Relaxation rate of a kinetically constrained spin chain

In equilibrium the sites of an infinite chain independently hold 0 or 1, with probabilities 2/5 and 3/5. Site i is redrawn at rate 1 in the surroundings 1·1 and at rate 2 in the surroundings 0·0, 0·1 (the dot is site i), and is frozen otherwise. Bound the generator's gap Δ.

All bounds are rounded outwards (lower ones down, upper ones up). The percentage width comes from the printed bounds, as does the percentage after “at least”, which is rounded down.

Minus the generator is H = Σhᵢ, where hᵢ = g(1 − average over site i), and the rate g depends on the context, which is written with a dot for that site. A site with 1 on its right is always mobile, so that string can spread to free any site, and only constants are invariant.

On 2 free sites (in parentheses) between fixed ones, the nonzero blocks of H are
0(00,01,10,11)0: [[12,−6,−6,0], [−4,10,0,−6], [−4,0,4,0], [0,−4,0,4]]/5, characteristic polynomial x(x − 2)(5x² − 20x + 8), eigenvalues 0, (10 − 2√15)/5, 2, (10 + 2√15)/5
0(00,01,10,11)1: [[12,−6,−6,0], [−4,10,0,−6], [−4,0,7,−3], [0,−4,−2,6]]/5, characteristic polynomial x(x − 2)(5x² − 25x + 24), eigenvalues 0, (25 − √145)/10, 2, (25 + √145)/10
1(00,01,11)0: [[6,−6,0], [−4,7,−3], [0,−2,2]]/5, characteristic polynomial x(25x² − 75x + 38), eigenvalues 0, (15 − √73)/10, (15 + √73)/10
1(00,01,10,11)1: [[6,−6,0,0], [−4,7,0,−3], [0,0,3,−3], [0,−2,−2,4]]/5, characteristic polynomial x(5x − 6)(5x² − 14x + 5), eigenvalues 0, (7 − 2√6)/5, 6/5, (7 + 2√6)/5

On 3 free sites, the slowest blocks of H are
0(000,001,010,011,100,101,110,111)0: [[18,−6,−6,0,−6,0,0,0], [−4,16,0,−6,0,−6,0,0], [−4,0,10,0,0,0,−6,0], [0,−4,0,10,0,0,0,−6], [−4,0,0,0,10,−6,0,0], [0,−4,0,0,−4,11,0,−3], [0,0,−4,0,0,0,4,0], [0,0,0,−4,0,−2,0,6]]/5, eigenvalues 0, 0.215, 0.924, 2, 2.23, …
1(000,001,010,011,100,101,110,111)0: [[12,−6,−6,0,0,0,0,0], [−4,10,0,−6,0,0,0,0], [−4,0,7,0,0,0,−3,0], [0,−4,0,7,0,0,0,−3], [0,0,0,0,6,−6,0,0], [0,0,0,0,−4,7,0,−3], [0,0,−2,0,0,0,2,0], [0,0,0,−2,0,−2,0,4]]/5, eigenvalues 0, 0.105, 0.398, 0.849, 1.27, …
1(000,001,010,011,100,101,110,111)1: [[12,−6,−6,0,0,0,0,0], [−4,10,0,−6,0,0,0,0], [−4,0,10,−3,0,0,−3,0], [0,−4,−2,9,0,0,0,−3], [0,0,0,0,6,−6,0,0], [0,0,0,0,−4,7,0,−3], [0,0,−2,0,0,0,5,−3], [0,0,0,−2,0,−2,−2,6]]/5, characteristic polynomial x(x − 2)(625x⁶ − 6875x⁵ + 28775x⁴ − 57805x³ + 57396x² − 25860x + 3888), eigenvalues 0, 0.289, 0.769, 1.25, 2, …

A short certificate, checked exactly, is M = 0.36{h₁,h₂} + 0.42{h₂,h₃} + 0.22{h₃,h₄} + 0.6{h₁,h₃} + 0.4{h₂,h₄} + {h₁,h₄} + ΣᵢΣ_P aᵢ(P) g(P) Pᵢ ≥ 0, where h = Σg(P) P, with one projector P for each context:
context | g | a₁, a₂, a₃, a₄ | g − Σa
0·0 | 2 | 0.05, 0.7, 0.8, 0.23 | 0.22
0·1 | 2 | 0.24, 0.8, 0.6, 0.14 | 0.22
1·1 | 1 | 0.2, 0.44, 0.15, −0.01 | 0.22
The anticommutators have total weight 1 at each distance up to 3, as in H², and farther terms commute and have products ≥ 0. So the translates of M add up to at most H² − 0.22H, and Δ ≥ 0.22.

Upper bounds. A test function Σₓe^(ikx)uₓ gives Δ ≤ f/S, its Dirichlet form over its variance, per site. Below, [w] is 1 where the string w occurs and 0 elsewhere. For u = [10] at k = π, f sums probability × rate × |change|² over one direction of each move that contributes: 0(1→0)0 12/125 × 4/5 × 1; 1(1→0)1 27/125 × 2/5 × 1. S is the Fourier sum of the covariances at all distances, and both come from unrounded values. The best few distinct bounds from each length of string, with k the best multiple of π/2 or π/3 for each u:
u | mean | covariance at distance 0, 1, … | k | S | f | Δ ≤
[0] | 2/5 | 6/25 | 0 | 6/25 | 174/625 | 29/25
[10] | 6/25 | 114/625, −36/625 | π | 186/625 | 102/625 | 17/31
[11] | 9/25 | 144/625, 54/625 | 0 | 252/625 | 288/625 | 8/7
[100] | 12/125 | 0.0868, −144/15625, −144/15625 | π | 1356/15625 | 1704/15625 | 142/113
[110] | 18/125 | 0.123, −324/15625, −324/15625 | π | 1926/15625 | 1422/15625 | 79/107
[1110] | 54/625 | 0.0789, −0.00746, −0.00746, −0.00746 | π | 36666/390625 | 40662/390625 | 753/679
[11110] | 162/3125 | 0.0492, −0.00269, −0.00269, −0.00269, … | π | 0.0492 | 0.0778 | 1.59
[111110] | 486/15625 | 0.0301, −0.000967, −0.000967, −0.000967, … | π | 0.0321 | 0.0611 | 1.91
Optimizing u on 2, 3, 7, 9 sites (2, 4, 64, 256 parameters, 0.4 s) gives Δ ≤ 0.514, 0.344, 0.329711, 0.329711 at k = π.

Lower bounds. Let εₘ be the least nonzero level of m consecutive terms with the worst fixed boundary. Terms more than 1 apart commute, so their products are ≥ 0, and ‖h‖ ≤ 2. Squaring the block and adding its translates, as Knabe did, then gives Δ ≥ (mεₘ − 2)/(m − 1), which no length below makes positive. Gosset and Mozgunov's weights j(m + 1 − j) on the terms give (75/77)(ε₈ − 2/15) at m = 8. More flexibly, a semidefinite program makes Σᵢⱼhᵢhⱼ/(m − |i − j|) − γΣhᵢ/m + Y⊗1 − 1⊗Y ≥ 0 on the block, where Y acts on the excited states of m − 1 terms, within each class of strings that they connect. Over all translates Y cancels and only distant products are missing, so H² ≥ γH and Δ ≥ γ.
m | largest matrix | εₘ ≥ | that boundary | Gosset–Mozgunov | unknowns in Y | γ | seconds
2 | 4 | 0.4202 | 1…1 | none | 3 | fails (≈ −0.81) | 0.01
3 | 8 | 0.1053 | 1…0 | none | 21 | 0.0888 | 0.02
4 | 16 | 0.1484 | 1…0 | none | 112 | 0.3249 | 0.04
5 | 32 | 0.1604 | 1…0 | none | 480 | 0.32957 | 0.1
6 | 64 | 0.1630 | 1…0 | none | 1984 | 0.329706 | 2
7 | 128 | 0.1636 | 1…0 | none | – | not run | 0.04
8 | 256 | 0.1637 | 1…0 | 0.0295 | – | not run | 0.2

What mattered at m = 6. Each version of that inequality is limited by a worst block state (uncertified), whose products at distance 0, 1, … add up to about the best γ, in units of its energy. With Y = 0 it has <1, 1, 4, 27, 46, 22% of its energy on successive terms, whereas Y forces equal shares.
version | % of its energy in the leading contexts | products by distance | γ
Y = 0 | 0·0: 69, 0·1: 19, 1·1: 12 | 1.884, −2.188, 0.147, 0.019, 0.001, ≈0 | none
no products beyond distance 1 | 1·1: 54, 0·0: 27, 0·1: 19 | 1.4608, −1.4345 | 0.0263
full | 1·1: 54, 0·0: 27, 0·1: 19 | 1.461, −1.367, 0.201, 0.034, 0.001, ≈0 | 0.329706

So 0.329706 ≤ Δ ≤ 0.329711, a width of 0.0015% of the upper bound. The level ε₈ ≤ 0.1638, with ≈0, ≈0, <1, 1, 5, 29, 44, 21% of its energy on successive terms, lies at least 50% below Δ: the ends put it inside the bulk gap.